Bound states of a waveguide link with two leads

· ↑ · ·
· A B ·
C D E ·
F · G H
· · · ↓

The lettered columns are 2, 2, 2 and 3 wide, and the rows, from the top, 3, 2 and 2 high. Each arrow continues its row or column to infinity. With hard walls, bound the eigenvalues λₙ of −∇² below the continuum.

Bounds are rounded outwards (lower ones down, upper ones up). Gaps and binding energies come from the printed numbers.

The leads are 2 and 3 wide, so the continuum's edge is π²/9 = 1.096623. Hersch's method gives each shared border its own number p, and adds p∫ψ² over that border to the energy on one side and −p∫ψ² on the other, which changes nothing in total. Each piece then separates into intervals with these Robin coefficients at their ends (∞ at walls), and λ₁ is at least the lowest piece's level. The table gives each interval's two coefficients and its ground state, with rounded constants and coordinates measured within the piece, and adds up the exact levels, each rounded down.

piece | x ends: ground state | y ends: ground state | level ≥
A | (∞, 0.12): sin(0.855x) | (−0.09, 1.27): sin(0.350(3−y) + 0.27) | 0.731 + 0.122 = 0.853
B | (−0.12, ∞): sin(0.701(2−x)) | (0.15, ∞): sin(0.605(3−y)) | 0.490 + 0.365 = 0.855
C | (∞, −0.83): sinh(0.752x) | (1.28, ∞): sin(1.20(2−y)) | −0.566 + 1.428 = 0.862
D | (0.83, −0.14): sin(0.393x + 0.44) | (∞, 0.09): sin(0.839y) | 0.154 + 0.703 = 0.857
E | (0.14, ∞): sin(0.866(2−x)) | (0.6, −0.15): sin(0.321y + 0.49) | 0.749 + 0.103 = 0.852
F | (∞, ∞): sin(πx/2) | (∞, −1.28): sinh(1.26y) | 2.467 − 1.598 = 0.869
G | (∞, 0.48): sin(1.01x) | (∞, −0.6): sinh(0.395y) | 1.015 − 0.157 = 0.858
H | (−0.48, ∞): sinh(0.400(3−x)) | (0.49, ∞): sin(1.01(2−y)) | −0.161 + 1.022 = 0.861

The lead at A, with p = −1.27, has π²/4 − 1.27² ≥ 0.854 and the lead at H, with p = −0.49, has π²/9 − 0.49² ≥ 0.856. So λ₁ ≥ 0.852.

Cutting off a lead 1.5 widths down with a Robin wall of coefficient κ leaves a tail that costs at least its threshold minus κ². So λₙ is at least the smaller of that and the cut region's n-th level, which finite elements bound by Lehmann–Goerisch. The same functions, with tails that decay at the rate κ, give upper bounds. Binding is the edge minus the upper bound.

n | widest lead's κ | lower | upper | binding/edge | gap/binding
1 | 0.4162 | 0.923300 | 0.923312 | 15.8% | 0.0069%

Neumann cuts at the arrows' tails (Robin ones in narrower leads) leave level 2 at or above 1.380, so exactly one level lies below the edge. The maps give the trial probabilities in percent (uncertified).

n = 1, with under 1% in the leads:
 · 33 30  ·
 1 18 17  ·
<1  ·  1 <1